Random pinning in a harmonic edge-centred honeycomb lattice: the zero-point energy

Atoms of mass 1 on the infinite edge-centred honeycomb lattice (A sites at the corners of hexagons and B sites on their edges) have one displacement x each. An A site (2/5 of all) has 3 neighbours, and a B site has 2 neighbours. A bond costs ½K(x_i − x_j)², with K = 1, and each site has a tether x². Independently, with probability 1/2, each tether has its stiffness multiplied by 9.
Bound the quantum ground-state energy per atom, e, with ħ = 1.

Bounds and ranges, including those in percent, are rounded outwards (lower ends down, upper ends up). Gaps and other percentages come from the printed bounds.

Let ξ = 1 or 9 be the factor on a tether's stiffness, so that ξ_k = ⟨ξᵏ⟩ = 5, 41, 365, 3281. With D the force-constant matrix in mass-weighted coordinates, e = ½ tr √D per atom. This is 1.030250 to 1.030251 if every ξ = 1, and 2.256534 to 2.256535 if every ξ = 9. It is jointly concave in the ξ's and, as a trace norm, jointly convex in their square roots. By Jensen's inequality, the uniform crystal with ξ = 5 gives e ≤ 1.757, and that with ξ = 4 = ⟨√ξ⟩² gives e ≥ 1.607. Raising one ξ lowers D^(−1/2), and with it the slope of e in any other, so e is also concave in the probability. Two pure domains thus give e ≥ 1/2 × 1.030250 + 1/2 × 2.256534 ≥ 1.643.

At most μ₀ = 1 mode per atom can have ω > 0. The moments μ_k = tr Dᵏ per atom are sums over closed walks on the atoms. Staying has the weight (3 + 2ξ)/m on A and (2 + 2ξ)/m on B, and stepping along a bond −K/m. Using one tether j times brings a factor ξ_j:
μ₁ = 2.4 + 2ξ₁ = 12.4
μ₂ = 8.4 + 9.6ξ₁ + 4ξ₂ = 220.4
μ₃ = 33.6 + 50.4ξ₁ + 28.8ξ₂ + 8ξ₃ = 4386.4
μ₄ = 142.8 + 268.8ξ₁ + 182.4ξ₂ + 19.2ξ₁² + 76.8ξ₃ + 16ξ₄ = 89973.2

Now 2e sums ω over the modes, and μ_k sums ω²ᵏ. By Hölder's inequality, e ≤ ½√(μ₀μ₁) ≤ 1.7607 and e ≥ ½√(μ₁³/μ₂) ≥ 1.4706. Polynomials that are nonnegative for ω ≥ 0 and have no odd power beyond ω, summed over the modes, do better:
(ω − 2)²(ω − 5)²(ω² + 14ω + 59) = ω⁶ − 68ω⁴ + 2211ω² − 6860ω + 5900 ≥ 0, so 13720e ≤ 5900μ₀ + 2211μ₁ − 68μ₂ + μ₃, or e ≤ 1.6557.
ω(ω − 3)²(ω − 5)²(79ω³ + 1264ω² + 7201ω + 15360) = 79ω⁸ − 5597ω⁶ + 145549ω⁴ − 2066175ω² + 3456000ω ≥ 0, so 6912000e ≥ 2066175μ₁ − 145549μ₂ + 5597μ₃ − 79μ₄, or e ≥ 1.5891.

Such polynomials with n double roots need the moments up to μ_2n, and the best roots are Gauss nodes. The moments are exact, from an expansion in the fluctuations of ξ with the listed number of terms.
n | μ_2n/μ_(2n−1) | terms | e ≥ | e ≤ | gap/upper bound | seconds from n − 1 to n
2 | 20.5 | 26 | 1.6297 | 1.6484 | 1.1% | 0.001
3 | 20.8 | 67 | 1.6413 | 1.6465 | 0.32% | 0.001
4 | 21.0 | 162 | 1.64530 | 1.64576 | 0.028% | 0.002
5 | 21.1 | 380 | 1.645580 | 1.645732 | 0.0092% | 0.003
6 | 21.2 | 868 | 1.645699 | 1.645720 | 0.0013% | 0.004
7 | 21.3 | 1951 | 1.645712 | 1.645719 | 0.00043% | 0.006
In all, 1.645712 ≤ e ≤ 1.645719.

The random mixture lies 0.141% to 0.142% above two pure domains. At other probabilities, with n = 15:
probability | μ₁ | μ₂ | e ≥ | e ≤ | excess over domains
0.1 | 6 | 61.68 | 1.153736 | 1.153737 | 0.074% to 0.075%
0.25 | 8.4 | 121.2 | 1.338591 | 1.338592 | 0.132% to 0.133%
0.75 | 16.4 | 319.6 | 1.951682 | 1.951683 | 0.088% to 0.089%
0.9 | 18.8 | 379.12 | 2.134724 | 2.134725 | 0.038% to 0.039%